How many s, p, d and f electrons does Ga⁶⁺ have?

Ga⁶⁺ (manganese-like gallium) has 25 electrons and a fixed nucleus, with H = Σᵢ(−½∇ᵢ² − 31/rᵢ) + W (continuum, nonrelativistic, atomic units), where W sums 1/rᵢⱼ over 300 pairs. Let n count the electrons with orbital angular momentum l. Bound ⟨n⟩ in an exact ground state, of energy E.

Bounds are rounded outwards (lower ones down, upper ones up). The gap and percentages come from the printed numbers.

The Hartree–Fock determinant [Ar] 3d⁷ ⁴F gives E ≤ −1911.8. So for any number t, a lower bound L on H + tn gives, in the ground state, t⟨n⟩ ≥ L − E ≥ L + 1911.8. Smearing the 25 electrons to Gaussians of width s lowers their repulsion, and their difference from a screening charge (charges q shaped like exp(−r²/a²)) has a positive Coulomb energy. Dropping that square gives Onsager's inequality W ≥ Σᵢu(rᵢ) − D, with u(r) = maxₛ[Σq erf(r/√(a² + s²))/r − 1/(√(2π)s)] and D = ΣΣqq′/√(π(a² + a′²)). That leaves independent electrons, whose lowest levels we add up. At t = 0, (q, a) = (1.8, 0.05), (6.1, 0.15), (8.5, 0.41), (8.6, 0.7) gives D ≤ 700.70 (the unrounded sum of self-energies near 25.9, 99.0, 70.3, 42.2 and cross terms near 78.4, 41.8, 24.9, 134, 82.7, 102). At a few radii, with one term for each Gaussian and the smeared electron's self-energy last, adding the terms as rounded:

r | best s | u(r) | screened charge 31 − ru
0.02 | 0.034 | 32 + 45 + 23 + 14 − 12 = 102 | 29.0
0.05 | 0.041 | 26.1 + 42.8 + 23.2 + 13.8 − 9.7 = 96.2 | 26.2
0.1 | 0.057 | 16.9 + 37.9 + 22.7 + 13.7 − 7.0 = 84.2 | 22.6
0.2 | 0.091 | 8.9 + 27.2 + 21.2 + 13.4 − 4.4 = 66.3 | 17.7
0.5 | 0.19 | 3.60 + 12.16 + 15.00 + 11.53 − 2.10 = 40.19 | 10.9
1 | 0.39 | 1.80 + 6.10 + 8.39 + 7.93 − 1.02 = 23.20 | 7.8
2 | 0.90 | 0.90 + 3.04 + 4.23 + 4.24 − 0.44 = 11.97 | 7.1

Lower bounds on the filled levels of −½∇² − 31/r + u are 1s² −384.37, 2s² −52.47, 2p⁶ −47.70, 3s² −10.53, 3p⁶ −8.86, 3d⁷ −5.83, so E ≥ −1274.91 − 700.70 ≥ −1975.7. That gap, 63.9 or 3.3% of the upper bound's size, gets divided by t, so t can't be small, while a large t distorts the atom.

The term tn shifts every level of one l by t, so t > 0 bounds the count from below and t < 0 from above. Each time the screening is refitted and the levels are refilled. An l that the determinant leaves empty is only lowered. The table has the best t tried from a round series, and, if that gives information, a smaller and a larger one.

l | t | L | count
s | 20 | −1886.2 | ≥ 1.2
s | 50 | −1769.0 | ≥ 2.8
s | 100 | −1667.5 | ≥ 2.4
s | −7 | −2029.0 | ≤ 16.8
s | −15 | −2128.6 | ≤ 14.5
s | −30 | −2399.7 | ≤ 16.3
p | 20 | −1827.6 | ≥ 4.2
p | 50 | −1649.2 | ≥ 5.2
p | 100 | −1620.8 | ≥ 2.9
p | −20 | −2338.1 | ≤ 21.4
p | −50 | −2968.1 | ≤ 21.2
p | −100 | −4096.2 | ≤ 21.9
d | 1000 | −1947.5 | ≥ −0.1 (no information)
d | −20 | −2225.1 | ≤ 15.7
d | −50 | −2675.5 | ≤ 15.3
d | −100 | −3748.4 | ≤ 18.4
f | −5 | −1976.2 | ≤ 12.9
f | −10 | −2003.1 | ≤ 9.2
f | −20 | −2133.5 | ≤ 11.1

With the s levels raised by 50, (q, a) = (1.9, 0.052), (5.5, 0.15), (11.6, 0.44), (6.1, 0.78) gives D ≤ 688.01 and, per electron, the lower bounds 1s² −336.27, 2p⁶ −48.74, 3p⁶ −8.94, 3d¹⁰ −5.90, 2s −3.34, so H + tn ≥ −1080.96 − 688.01 ≥ −1769.0. Compared with t = 0, the filling has 3 more in 3d, with 1 fewer in 2s and 2 fewer in 3s. Hence the s count is ≥ (−1769.0 + 1911.8)/50 ≥ 2.8.

With the p levels raised by 50, (q, a) = (1.9, 0.052), (6, 0.17), (11, 0.45), (6, 1.2) gives D ≤ 612.99 and, per electron, the lower bounds 1s² −392.41, 2s² −57.19, 3s² −12.89, 3d¹⁰ −8.23, 4s² −4.28, 2p⁶ −2.91, 4d −2.84, so H + tn ≥ −1036.14 − 612.99 ≥ −1649.2. Compared with t = 0, the filling has 3 more in 3d, 2 more in 4s and 1 more in 4d, with 6 fewer in 3p. Hence the p count is ≥ (−1649.2 + 1911.8)/50 ≥ 5.2.

With the d levels lowered by 50, (q, a) = (1.8, 0.051), (5.8, 0.16), (9.6, 0.4), (7.6, 1.2) gives D ≤ 603.71 and, per electron, the lower bounds 1s² −391.94, 3d¹⁰ −58.92, 2s² −57.49, 2p⁶ −53.07, 4d⁵ −53.06, so H + tn ≥ −2071.78 − 603.71 ≥ −2675.5. Compared with t = 0, the filling has 3 more in 3d and 5 more in 4d, with 2 fewer in 3s and 6 fewer in 3p. Hence the d count is ≤ (−2675.5 + 1911.8)/(−50) ≤ 15.3.

Taking the best rows, and that each count lies between 0 and 25:

l | determinant | certified
s | 2 + 2 + 2 | 2.8 to 14.5
p | 6 + 6 | 5.2 to 21.2
d | 7 | 0.0 to 15.3
f | 0 | 0.0 to 9.2

The lower bounds account for 8.0 of the 25 electrons, or 32%. The table shows a positive mean count for s and p, and leaves that open for d and f.